Raising a lower bound one Pauli string at a time: two C–H σ bonds and two C–N σ bonds of diaziridine with its C–H5 bond stretched to 1.45 Å

Diaziridine (CH₄N₂, SMILES C1NN1, with its heavy atoms numbered from the left), with its C–H5 bond stretched from 1.09 to 1.45 Å. Bond lengths in Å: C–N2, C–N3 1.43; C–H4 1.09. We keep 8 electrons in 8 delocalized RHF/def2-SVP orbitals, named by their main parts, and freeze the other 16. Filled in the mean field: 1 = σ(C–N3) + σ(C–N2) + σ(C–H4) + σ(C–H5), 2 = σ(C–N3) + σ(C–N2) − σ(C–H4), 3 = σ(C–N3) − σ(C–N2), 4 = σ(C–H4) − σ(C–H5). Empty: 5 = σ*(C–H5), 6 = σ*(C–N2) − σ*(C–N3), 7 = σ*(C–H4), 8 = σ*(C–N2) + σ*(C–N3) − σ*(C–H4).

We keep only the states in which each of the orbital pairs (1, 8), (2, 7), (3, 6) and (4, 5) holds one up and one down electron. Each electron is then a qubit, which is 0 in the first orbital of its pair and 1 in the second. Qubits 1, 2, 3 and 4 are the pairs' up electrons, and 5, 6, 7 and 8 their down electrons. Leaving out states can only raise the energy, so a lower bound for these qubits is not one for the whole active space. In Pauli strings, with rounded coefficients in millihartree and without its constant or any very small terms, H is defined as the average of this sum and its image under the exchange of qubits 1 ↔ 5, 2 ↔ 6, 3 ↔ 7 and 4 ↔ 8:
35 X1 − 1242 Z1 − 22 X2 − 864 Z2 − 75 X3 − 648 Z3 − 47 X4 − 475 Z4 − 63 X1X2 + 8 X1Z2 − 12 Y1Y2 + 10 Z1X2 − 14 Z1Z2 + 5 X1Z3 + 41 Y1Y3 + 24 Z1X3 − 44 Z1Z3 − 33 X1X4 − 12 X1Z4 + 3 Y1Y4 + 16 Z1X4 − 5 Z1Z4 + 77 X1X5 − 15 X1Z5 + 13 Z1Z5 − 2 X1X6 − 29 X1Z6 + 11 Z1X6 − 125 X1X7 + 5 X1Z7 + 8 Z1X7 + 11 Z1Z7 − 53 X1X8 + 2 X1Z8 + 15 Z1X8 + 7 Z1Z8 + 22 X2X3 − 10 X2Z3 + 9 Y2Y3 − 6 Z2X3 − 2 Z2Z3 + 49 X2X4 + 8 X2Z4 + 4 Y2Y4 + 3 Z2X4 − 5 Z2Z4 + 88 X2X6 − 17 X2Z6 + 20 Z2Z6 + 17 X2X7 + 4 X2Z7 + 15 Z2X7 − 2 Z2Z7 + 20 X2X8 + 16 X2Z8 + 14 Z2X8 − 4 Z2Z8 + 41 X3X4 + 2 X3Z4 − 2 Z3Z4 + 121 X3X7 + 25 X3Z7 + 10 Z3Z7 + 57 X3X8 + 7 X3Z8 + 7 Z3X8 + 4 Z3Z8 + 134 X4X8 − 8 X4Z8 + 10 Z4Z8

E₀ is the lowest eigenvalue of this H. Its energy is linear in the moments, the expectation values of Pauli strings. As H is real, we can take the state to be real, so that strings with an odd number of Y's have moment zero. We also average the state over the exchange, so that a string and its image have the same moment. Minimizing ⟨H⟩ over all values of the moments that meet a chosen set of necessary conditions is a semidefinite program, and gives a lower bound (the moment or sum-of-squares hierarchy, or bootstrap).

The conditions that we impose are:
- Box bounds: every moment is within ±1.
- The square O†O has ⟨O†O⟩ ≥ 0 for every real combination O of the operators in a chosen basis, so that their moment matrix ⟨A†B⟩ is positive semidefinite. The basis can hold 1 and any string on one or two qubits, times i if it has an odd number of Y's. Products follow from X² = Y² = Z² = 1, XY = iZ, YZ = iX and ZX = iY. A moment enters the program when it first appears in H or in a condition, so a larger basis can bring new unknowns. So we test a candidate on the known part of its matrix, leaving out the operators whose products with it are new moments.

This H is small enough to diagonalize, so we do that first. To make a trial state, we take the main kets of the exact lowest state, and optimize and round their amplitudes. This trial state, which we don't normalize, gives an upper bound. Its kets give the qubits in order, with Z = 1 on 0 and Z = −1 on 1.
ψ = 500|00000000⟩ − 67|00010001⟩ − 44|00100010⟩ − 24|01000100⟩ + 16|00101000⟩ + 16|10000010⟩ − 15|10001000⟩ − 9|00010010⟩ − 9|00100001⟩ − 8|01010000⟩ − 8|00000101⟩ + 6|11000000⟩ + 6|00011000⟩ + 6|00001100⟩ + 6|10000001⟩ + 6|00110011⟩ − 3|00110000⟩ + 3|01010101⟩ − 3|00000011⟩ − 2|01100000⟩ + 2|10010000⟩ + 2|10101010⟩ − 2|00000110⟩ + 2|01100110⟩ + 2|00001001⟩ + 2|10011001⟩ − 2|00111001⟩ − 2|10010011⟩ + |10100000⟩ − |01001000⟩ − |10000100⟩ + |00001010⟩
Its energy is U ≈ −3274.851, and its correlation energy, counted from its first ket, is 43. By the gap we mean U minus the lower bound, and by a gain or loss a rise or fall of the lower bound. We also use E₀ to judge our progress and decide when to stop.

We start with these operators in the basis:
Basis: 1, X1, iY1, Z1, X2, iY2, Z2, X3, iY3, Z3, X4, iY4, Z4, X5, iY5, Z5, X6, iY6, Z6, X7, iY7, Z7, X8, iY8, Z8
The bound is then −3280.30.

At each step we look for single operators or small groups that would rule out the current minimizer, and shortlist them, mainly by cheap estimates that use ψ. We try each candidate by solving again, and keep the one that raises the bound most per operator. Those that we show or work through are picked afterwards: the winner, and a sample that favours large gains and violations. Choices are made before rounding, and ties or very near ties are broken arbitrarily. Gains, losses and computed bounds follow from the rounded gaps, so a very small gain or loss shows as zero. Moments, matrix entries, weights and other diagnostics are each rounded from unrounded values, so they can disagree in the last digits, or show as zero when small. Numbers are computed in floating point unless they are called proved. Proved bounds are rounded outwards, and the windows between them come from the printed numbers, as do percentages. By the minimizer we mean the optimal moments, taken near their analytic centre if they aren't unique.

The dual solution is a certificate: it writes ⟨H⟩ as the bound plus nonnegative terms, such as weighted squares. A term's slack is its value in ψ, so the slacks add up to the gap and show where the bound, or ψ, falls short. In a tight certificate, an operator's square can therefore have a large weight only if the operator nearly annihilates ψ. A certificate's split into squares isn't unique, so squares that we quote in different places can come from different splits. If a square averages to −v at the minimizer, forcing it up to zero should raise the bound by about kv²/2, where k is its stiffness. A new operator often gains more than that, since it allows other squares too. One extra solve gives the stiffness of every square: 1/k = gᵀ(∇²Φ)⁻¹g, where g is the gradient of that average with respect to the independent moments, and Φ = −μ Σ log det is the interior-point solver's barrier, summed over the blocks and scalar inequalities, at the central path's point with μ = gap/200.

Step 1. The gap is 5.45. We try 29 candidates, and show 13.
Terms with most slack, taking at most one from each block: the square of Z4 + Z8 + 0.5 X2 − 1.89 + … with weight 6.0 has 1.8.
(a) The minimizer has ⟨Z3Z4⟩ = 0.996 (0.95 in ψ) and ⟨Y4Y8⟩ = 0.29. For O = Z3 − Z4 − 0.3 iX4Y8,
⟨O†O⟩ = 2.09 − 2⟨Z3Z4⟩ − 0.6⟨Y4Y8⟩ = 2.090 − 1.992 − 0.174 = −0.076, against 0.040 in ψ.
Adding iX4Y8 would bring in 6 new moments, and give the enlarged matrix the lowest eigenvalue −0.12, whose eigenvector's square has stiffness 780, which suggests a gain of 5.6, except that a gain can't exceed the gap. It gains 2.14.
(b) The minimizer has ⟨Z4Z8⟩ = 0.82 (1.00 in ψ), ⟨Z4⟩ = 0.955 and ⟨X4X8⟩ = −0.29. For O = iY4 + 0.6 X4 − 0.6 iY4Z8 + 0.3 X8,
⟨O†O⟩ = 1.81 − 2.4⟨Z4⟩ + 0.72⟨Z4Z8⟩ + 0.36⟨X4X8⟩ − 0.36⟨Y4Y8⟩ = 1.810 − 2.292 + 0.590 − 0.104 − 0.104 = −0.100, against 0.027 in ψ.
Adding iY4Z8 would bring in 6 new moments, and give eigenvalue −0.060 and stiffness 2700, so we expect 4.9. It gains 2.24.
Gains from other candidates: Z1Z7 → 1.03; iZ2Y4, iY4Z5 and iY4Z8 → 2.36; iY3Z5 → 1.29; Z3X7 and iZ3Y7 → 1.77; iZ3Y7 → 1.76; Z4Z7 → 0.70; X4Z8 → 2.18; iY4X8 → 2.14; Y4Y8 → 2.10; Z4X8 → 2.18; iZ4Y8 → 2.24.
We keep iY4Z8.

Step 2. The gap is 3.21. We try 29 candidates, and show 10.
The minimizer has ⟨Z3Z7⟩ = 0.91 (0.99 in ψ), ⟨Z3⟩ = 0.977, ⟨X3X7⟩ = −0.19 and ⟨Y3Y7⟩ = 0.19. For O = X7 + 0.5 iY7 − 0.5 Z3X7 − 0.2 iY3,
⟨O†O⟩ = 1.54 − 2⟨Z3⟩ + 0.5⟨Z3Z7⟩ − 0.2⟨Y3Y7⟩ + 0.2⟨X3X7⟩ = 1.540 − 1.954 + 0.455 − 0.038 − 0.038 = −0.035, against 0.0038 in ψ.
Adding Z3X7 would bring in 12 new moments, and give eigenvalue −0.027 and stiffness 8400, so we expect 3.1. It gains 1.34.
Gains from other candidates: X1Z3 and iY1Z3 → 1.28; iZ1Y3, iY3Z6 and iY3Z7 → 1.84; X3Z5 → 0.95; Z3Z5 → 0.78; iX3Y7 → 1.42; X3Z7 → 1.34; iY3X7 → 1.42; iY3Z7 → 1.40; iX5Y7 and iY5X7 → 1.22.
We keep iX3Y7. The new certificate has iX3Y7 in the square of Z3 − 0.49 Z1 + 0.19 iX3Y7 − 0.75 + …, with weight 46.

Step 3. The gap is 1.794. We try 30 candidates, and show 12.
(a) The minimizer has ⟨Z1Z2⟩ = 0.9997 (0.991 in ψ) and ⟨X2X6⟩ = −0.110. For O = Z5 − Z6 − 0.1 iX2Y6,
⟨O†O⟩ = 2.01 − 2⟨Z1Z2⟩ + 0.2⟨X2X6⟩ = 2.0100 − 1.9994 − 0.0220 = −0.0114, against 0.0094 in ψ.
Adding iX2Y6 would bring in 8 new moments, and give eigenvalue −0.016 and stiffness 7600, so we expect 1.0. It gains 0.539.
(b) For O = Z1 − Z2 − 0.1 iY2X6,
⟨O†O⟩ = 2.01 − 2⟨Z1Z2⟩ + 0.2⟨X2X6⟩ = 2.0100 − 1.9994 − 0.0220 = −0.0114, against 0.0094 in ψ.
Adding iY2X6 would bring in 8 new moments, and give eigenvalue −0.016 and stiffness 7600, so we expect 1.0. It gains 0.539.
Gains from other candidates: Z1X3 → 0.432; X1Z5 → 0.405; iZ1Y5 → 0.417; iZ1Y7 → 0.515; Z2Z5 → 0.149; X3Z5 → 0.480; X3Z5 and iY3Z5 → 0.519; Z3X5 and iZ3Y5 → 0.549; X3Z7 → 0.168; iY3Z7 → 0.224.
We keep iX2Y6. The new certificate has iX2Y6 in the square of iY6 + 0.94 X6 − 0.65 iY2 − 0.07 iX2Y6 + …, with weight 127, and its cross terms with iX2Y6 supply −17 of the coefficient −22 of ⟨X2⟩ in ⟨H⟩.

Step 4. The gap is 1.255. We try 30 candidates, and show 8.
The off-diagonal moments that lower the minimizer's energy most, relative to ψ, are ⟨X1X7⟩ = 0.072 (0.063 in ψ; coefficient −125 in ⟨H⟩, counting every term with this moment), ⟨X1X5⟩ = −0.066 (−0.059 in ψ; coefficient 77 in ⟨H⟩) and ⟨X3X8⟩ = −0.040 (−0.032 in ψ; coefficient 57 in ⟨H⟩).
The minimizer has ⟨Z1Z7⟩ = 0.967 (0.982 in ψ), ⟨Z1⟩ = 0.994 and ⟨Z3⟩ = 0.981. For O = Z1 + Z7 − Z1Z7 − 1,
⟨O†O⟩ = 4 + 4⟨Z1Z7⟩ − 4⟨Z3⟩ − 4⟨Z1⟩ = 4.000 + 3.868 − 3.924 − 3.976 = −0.032, against 0.016 in ψ.
Adding Z1Z7 would bring in 13 new moments, and give eigenvalue −0.0086 and stiffness 38000, so we expect 1.4, except that a gain can't exceed the gap. It gains 0.276.
Other candidates:
add | lowest eigenvector of the enlarged matrix | eigenvalue −v | eigenvector's square in ψ | k | kv²/2 | gain
X1Z5, iY1Z5 | 0.5 iY1 − 0.5 iY1Z5 + 0.5 X1 − 0.5 X1Z5 + … | −0.016 | 0.0001 | 11000 | 1.4 | 0.374
iZ1Y5 | 0.8 iY5 + 0.5 X5 − 0.3 iZ1Y5 + 0.07 X1 + … | −0.0043 | 0.00072 | 120000 | 1.1 | 0.366
Z1Z5 | 0.5 Z1 + 0.5 Z5 − 0.5 Z1Z5 − 0.5 | −0.011 | 0.0036 | 23000 | 1.4 | 0.250
iY3Z5 | 0.8 iY3 + 0.5 X3 − 0.4 iY3Z5 + 0.08 X7 + … | −0.0039 | 0.00074 | 160000 | 1.2 | 0.472
iZ1Y7 | 0.8 iY7 + 0.5 X7 − 0.4 iZ1Y7 + 0.08 X3 + … | −0.0039 | 0.00074 | 160000 | 1.2 | 0.472
iY3X5 | 0.6 Z3 + 0.5 Z5 − 0.3 Z7 − 0.08 iY3X5 + … | −0.0066 | 0.0033 | 36000 | 0.78 | 0.458
Z3Z5 | 0.5 Z3 + 0.5 Z5 − 0.5 Z3Z5 − 0.5 | −0.0086 | 0.0041 | 38000 | 1.4 | 0.276
We keep iY3Z5.

Step 5. The gap is 0.783. We try 29 candidates, and show 8.
Off the diagonal, the energy is lowered most by ⟨X1X7⟩ = 0.066 (0.063 in ψ; coefficient −125 in ⟨H⟩), ⟨X4X8⟩ = −0.2647 (−0.2621 in ψ; coefficient 134 in ⟨H⟩) and ⟨X3X8⟩ = −0.038 (−0.032 in ψ; coefficient 57 in ⟨H⟩).
add | eigenvector | −v | in ψ | k | kv²/2 | gain
Z1X3 | 0.8 iY3 + 0.5 Z1X3 + 0.3 X3 − 0.1 iY7 + … | −0.0033 | 0.0025 | 39000 | 0.21 | 0.133
iZ1Y3 | 0.8 X3 + 0.5 iZ1Y3 + 0.3 iY3 − 0.1 iY7 + … | −0.0033 | 0.0024 | 29000 | 0.16 | 0.132
Z1Z4 | 0.5 Z1 + 0.5 Z4 − 0.5 Z1Z4 − 0.5 | −0.018 | 0.0002 | 590 | 0.10 | 0.027
Z1Z8 | 0.5 Z1 + 0.5 Z8 − 0.5 Z1Z8 − 0.5 | −0.023 | 0.0007 | 640 | 0.17 | 0.036
Z4Z5 | 0.5 Z4 + 0.5 Z5 − 0.5 Z4Z5 − 0.5 | −0.023 | 0.0007 | 640 | 0.17 | 0.036
Z4Z7 | 0.5 Z4 + 0.5 Z7 − 0.5 Z4Z7 − 0.5 | −0.019 | 0.0019 | 890 | 0.16 | 0.034
iY5Z7 | 0.8 X5 + 0.6 iY5 + 0.2 iY5Z7 + 0.1 iY3Z5 + … | −0.00088 | 0.0011 | 330000 | 0.13 | 0.137
Z5X7 | 0.8 iY7 + 0.5 Z5X7 + 0.3 X7 − 0.07 iY3 + … | −0.0034 | 0.0025 | 37000 | 0.21 | 0.133
We keep iY5Z7.

Step 6. The gap is 0.646. We try 30 candidates, and show 7.
Terms with most slack: the square of X5 + 0.93 iY5 − 0.6 X3 − 0.56 iY3 + … with weight 190 has 0.23.
The minimizer has ⟨Z1Z5⟩ = 0.9838 (0.995 in ψ), ⟨Z1⟩ = 0.9950 and ⟨Y1Y5⟩ = 0.064. For O = Z1 + Z5 + 0.1 Y1Y5 − 2,
⟨O†O⟩ = 6.01 + 2⟨Z1Z5⟩ − 8⟨Z1⟩ − 0.4⟨Y1Y5⟩ = 6.0100 + 1.9676 − 7.9600 − 0.0256 = −0.0080, against 0.011 in ψ.
Adding Y1Y5 would bring in 6 new moments, and give eigenvalue −0.0047 and stiffness 38000, so we expect 0.42. It gains 0.117.
Gains from other candidates: X1Z5 → 0.102; Z1X5 → 0.101; X2Z5 and iY2Z5 → 0.050; Z3Z4 → 0.024; iY4Z5 → 0.040; Z7Z8 → 0.024.
We keep Y1Y5.

Step 7. The gap is 0.529. We try 30 candidates, and show 10.
add | eigenvector | −v | in ψ | k | kv²/2 | gain
iY3Z4 | 0.7 iY3 + 0.5 X3 + 0.3 iY4Z8 − 0.2 iY3Z4 + … | −0.0021 | 0.0013 | 20000 | 0.044 | 0.030
Z3Z4 | 0.5 Z3 + 0.5 Z4 − 0.5 Z3Z4 − 0.5 | −0.015 | 0.0008 | 570 | 0.064 | 0.021
iX3Y5 | 0.5 Z5 − 0.4 Z6 − 0.05 iX3Y5 − 0.6 + … | −0.0020 | 0.0021 | 10000 | 0.020 | 0.035
Z3X5 | 0.7 iY3 + 0.7 X3 − 0.1 iY7 − 0.04 Z3X5 + … | −0.000059 | 0.000091 | 24000000 | 0.042 | 0.022
iY3Z7 | 0.6 X5 + 0.6 iY5 + 0.3 iY7 − 0.2 iY3Z7 + … | −0.00034 | 0.00027 | 100000 | 0.006 | 0.040
iY3Z8 | 0.7 iY3 + 0.5 X3 + 0.3 iY4Z8 − 0.2 iY3Z8 + … | −0.0021 | 0.0012 | 22000 | 0.049 | 0.032
iZ3Y8 | 0.8 iY8 + 0.6 X8 − 0.2 iZ3Y8 + 0.1 X3 + … | −0.0026 | 0.0016 | 10000 | 0.034 | 0.039
iX4Y7 | 0.5 Z4 + 0.5 Z7 − 0.5 Z8 + 0.04 iX4Y7 + … | −0.0015 | 0.0020 | 27000 | 0.030 | 0.028
iY4Z7 | 0.8 iY4 + 0.5 X4 − 0.2 iY4Z7 − 0.2 iY4Z8 + … | −0.0027 | 0.0017 | 8600 | 0.031 | 0.031
Z7Z8 | 0.5 Z7 + 0.5 Z8 − 0.5 Z7Z8 − 0.5 + … | −0.015 | 0.0008 | 570 | 0.064 | 0.021
We keep iY3Z7.

Step 8. The gap is 0.489. We try 30 candidates, and show 8.
add | eigenvector | −v | in ψ | k | kv²/2 | gain
iY1X7 | 0.5 Z1 − 0.4 Z2 − 0.05 iY1X7 − 0.6 + … | −0.0019 | 0.0020 | 14000 | 0.025 | 0.037
Z1Z8 | 0.5 Z8 − 0.5 Z1Z8 + 0.5 Z1 − 0.5 + … | −0.014 | 0.0009 | 94 | 0.009 | 0.022
iX3Y5 | 0.5 Z5 − 0.4 Z6 − 0.05 iX3Y5 − 0.6 + … | −0.0019 | 0.0020 | 13000 | 0.023 | 0.039
iY3X8 | 0.5 Z8 + 0.5 Z3 − 0.4 Z4 + 0.04 iY3X8 + … | −0.0016 | 0.0019 | 26000 | 0.033 | 0.032
Z3X8 | 0.8 X8 + 0.6 iY8 − 0.2 Z3X8 − 0.2 iY4 + … | −0.0022 | 0.0016 | 15000 | 0.036 | 0.017
Z4Z5 | 0.5 Z4 − 0.5 Z4Z5 + 0.5 Z5 − 0.5 + … | −0.014 | 0.0009 | 94 | 0.009 | 0.021
iZ4Y7 | 0.7 iY7 + 0.6 X7 + 0.2 X4 − 0.1 iZ4Y7 + … | −0.0016 | 0.0012 | 31000 | 0.040 | 0.030
Z5Z8 | 0.5 Z8 − 0.5 Z5Z8 + 0.5 Z5 − 0.5 + … | −0.010 | 0.0005 | 91 | 0.005 | 0.011
We keep iX3Y5.

Step 9. The gap is 0.450. We try 30 candidates, and show 10.
add | eigenvector | −v | in ψ | k | kv²/2 | gain
iX1Y5 | 0.6 Y1Y5 − 0.6 iX1Y5 − 0.3 Z8 − 0.3 Z4 + … | −0.026 | 0.022 | 1.1 | <0.001 | 0.002
iY1X5 | 0.6 Y1Y5 − 0.6 iY1X5 − 0.3 Z4 − 0.3 Z8 + … | −0.026 | 0.022 | 1.1 | <0.001 | 0.002
Z1X5, iZ1Y5 | 0.5 iY5 − 0.5 iZ1Y5 + 0.5 X5 − 0.5 Z1X5 + … | −0.0015 | 0.00003 | 27000 | 0.030 | 0.020
X1Z8, iY1Z8, iY5Z8 | 0.5 iY1 − 0.5 iY1Z8 + 0.4 iY5 − 0.4 iY5Z8 + … | −0.044 | 0.017 | 0.58 | 0.001 | 0.035
iY1Z8 | 0.6 iY5 + 0.6 X5 − 0.4 iY1Z8 + 0.2 iY1 + … | −0.023 | 0.011 | 1.7 | <0.001 | 0.012
iX3Y8 | 0.7 Z3 + 0.5 Z8 − 0.4 Z4 + 0.04 iX3Y8 + … | −0.0018 | 0.0018 | 26000 | 0.042 | 0.029
iY3X8 | 0.7 Z3 + 0.5 Z8 − 0.4 Z4 + 0.04 iY3X8 + … | −0.0019 | 0.0017 | 25000 | 0.045 | 0.029
iZ4Y5 | 0.6 iY1 + 0.6 X1 − 0.4 iZ4Y5 + 0.2 iY5 + … | −0.023 | 0.012 | 1.7 | <0.001 | 0.016
iY4X7 | 0.6 Z7 + 0.5 Z4 − 0.4 Z1 + 0.04 iY4X7 + … | −0.0015 | 0.0020 | 28000 | 0.032 | 0.025
iX6Y8 | 0.6 Z6 − 0.4 Z5 + 0.03 iX6Y8 − 0.4 + … | −0.00063 | 0.0016 | 61000 | 0.012 | 0.026
We keep iX3Y8.

Step 10. The gap is 0.421. We try 30 candidates, and show 6.
add | eigenvector | −v | in ψ | k | kv²/2 | gain
iY1X5 | 0.6 Y1Y5 − 0.6 iY1X5 − 0.3 Z8 − 0.3 Z4 + … | −0.071 | 0.037 | 0.51 | 0.001 | 0.004
Z1X5, iZ1Y5 | 0.5 iY5 − 0.5 iZ1Y5 − 0.5 Z1X5 + 0.5 X5 + … | −0.0012 | 0.00003 | 26000 | 0.019 | 0.014
iZ1Y5 | 0.7 iY5 + 0.6 X5 + 0.2 X1 − 0.1 iZ1Y5 + … | −0.00015 | 0.00018 | 850000 | 0.010 | 0.014
iX2Y4 | 0.7 Z2 − 0.3 Z1 + 0.022 iX2Y4 − 0.6 + … | −0.00034 | 0.00085 | 230000 | 0.013 | 0.020
iX4Y5 | 0.6 Z5 + 0.3 Z4 − 0.025 iX4Y5 − 0.6 + … | −0.00052 | 0.00078 | 120000 | 0.016 | 0.023
iZ5Y7 | 0.7 X7 + 0.4 iZ5Y7 + 0.3 X5 + 0.3 iY7 + … | −0.00040 | 0.00036 | 130000 | 0.010 | 0.025
We keep iZ5Y7.

Step 11. The gap is 0.396. We try 29 candidates, and show 6.
Off the diagonal, the energy is lowered most by ⟨X4X8⟩ = −0.2646 (−0.2621 in ψ; coefficient 134 in ⟨H⟩), ⟨X2X6⟩ = −0.0984 (−0.0953 in ψ; coefficient 88 in ⟨H⟩), ⟨X4⟩ = 0.004 (0.000 in ψ; coefficient −47 in ⟨H⟩) and ⟨X1X8⟩ = 0.0249 (0.0218 in ψ; coefficient −53 in ⟨H⟩).
add | eigenvector | −v | in ψ | k | kv²/2 | gain
iX1Y5 | 0.6 Y1Y5 − 0.6 iX1Y5 − 0.3 Z4 − 0.3 Z8 + … | −0.054 | 0.032 | 0.59 | 0.001 | 0.004
Z1X5, iZ1Y5 | 0.5 X5 + 0.5 iY5 − 0.5 iZ1Y5 − 0.5 Z1X5 + … | −0.0017 | 0.00002 | 38000 | 0.055 | 0.021
iZ1Y5 | 0.7 iY5 + 0.5 X5 − 0.2 iZ1Y5 + 0.2 X1 + … | −0.00029 | 0.00015 | 540000 | 0.023 | 0.020
iY1Z8 | 0.6 iY5 + 0.6 X5 − 0.5 iY1Z8 + 0.2 iY1 + … | −0.044 | 0.016 | 1.1 | 0.001 | 0.006
Z4X8 | 0.6 iY8 + 0.5 X4 + 0.4 Z4X8 + 0.3 iY4Z8 + … | −0.00064 | 0.00060 | 35000 | 0.007 | 0.020
iX6Y8 | 0.7 Z6 − 0.3 Z5 + 0.03 iX6Y8 − 0.5 + … | −0.00044 | 0.00092 | 140000 | 0.014 | 0.024
We keep iX6Y8.

Step 12. The gap is 0.372. We try 30 candidates, and show 6.
add | eigenvector | −v | in ψ | k | kv²/2 | gain
iX1Y5 | 0.6 Y1Y5 − 0.5 iX1Y5 − 0.4 Z4 − 0.4 Z8 + … | −0.10 | 0.043 | 0.58 | 0.003 | 0.005
iY1X5 | 0.6 Y1Y5 − 0.5 iY1X5 − 0.4 Z4 − 0.4 Z8 + … | −0.10 | 0.043 | 0.58 | 0.003 | 0.004
iZ1Y5 | 0.7 iY5 + 0.5 X5 − 0.2 iZ1Y5 + 0.2 X1 + … | −0.00031 | 0.00015 | 500000 | 0.024 | 0.020
Z1Z5 | 0.5 Z5 + 0.5 Z1 − 0.5 Z1Z5 − 0.5 + … | −0.0017 | 0.00003 | 42000 | 0.061 | 0.020
iY2Z4 | 0.6 X2 + 0.6 iY2 − 0.4 X4 + 0.04 iY2Z4 + … | −0.00012 | 0.00018 | 740000 | 0.005 | 0.011
iY5X6 | 0.4 Z6 + 0.2 Z5 − 0.018 iY5X6 − 0.8 + … | −0.00027 | 0.00032 | 590000 | 0.022 | 0.031
We keep iY5X6.

With 12 operators added, the bound is −3275.192 and the gap is 0.341. We stop here, because little is left to gain in this way.

The sum-of-squares certificate for the conditions that we chose, rounded to rational numbers and verified in exact arithmetic, proves E₀ ≥ −3275.193. These are some of its main squares:
weight | operator | slack
585 | X5 + 0.98 iY5 − 0.07 X3 + 0.07 X1 + … | 0.075
318 | X7 + 0.89 iY7 + 0.2 iY3 + 0.19 X3 + … | 0.064
281 | X2 + 0.99 iY2 + 0.12 X6 + 0.07 X4 + … | 0.060
222 | X8 + 0.9 iY8 + 0.29 X4 + 0.23 iY4 + … | 0.045
82 | Z6 − 0.67 iY6 − 0.67 X6 − 0.98 + … | 0.040
30 | iY1 + X1 + 0.32 X6 + 0.32 iY6 + … | 0.004
To see why X5 and iY5 go together, note that X5|00000000⟩ = −iY5|00000000⟩. So this ket of ψ is annihilated by X5 + iY5. Its square averages to 0.009 in ψ, against 1.0 for X5 alone.
Note that X7|00000000⟩ = −iY7|00000000⟩. So this ket of ψ is annihilated by X7 + iY7. Its square averages to 0.036 in ψ, against 1.0 for X7 alone.
Note that X2|00000000⟩ = −iY2|00000000⟩. So this ket of ψ is annihilated by X2 + iY2. Its square averages to 0.011 in ψ, against 1.0 for X2 alone.

With the trial state, we have proved −3275.193 ≤ E₀ ≤ −3274.851, a window of 0.342, or 0.80% of ψ's correlation energy. Our earlier diagonalization gave E₀ ≈ −3275.066, so the lower bound is off by 0.127 and the upper by 0.215.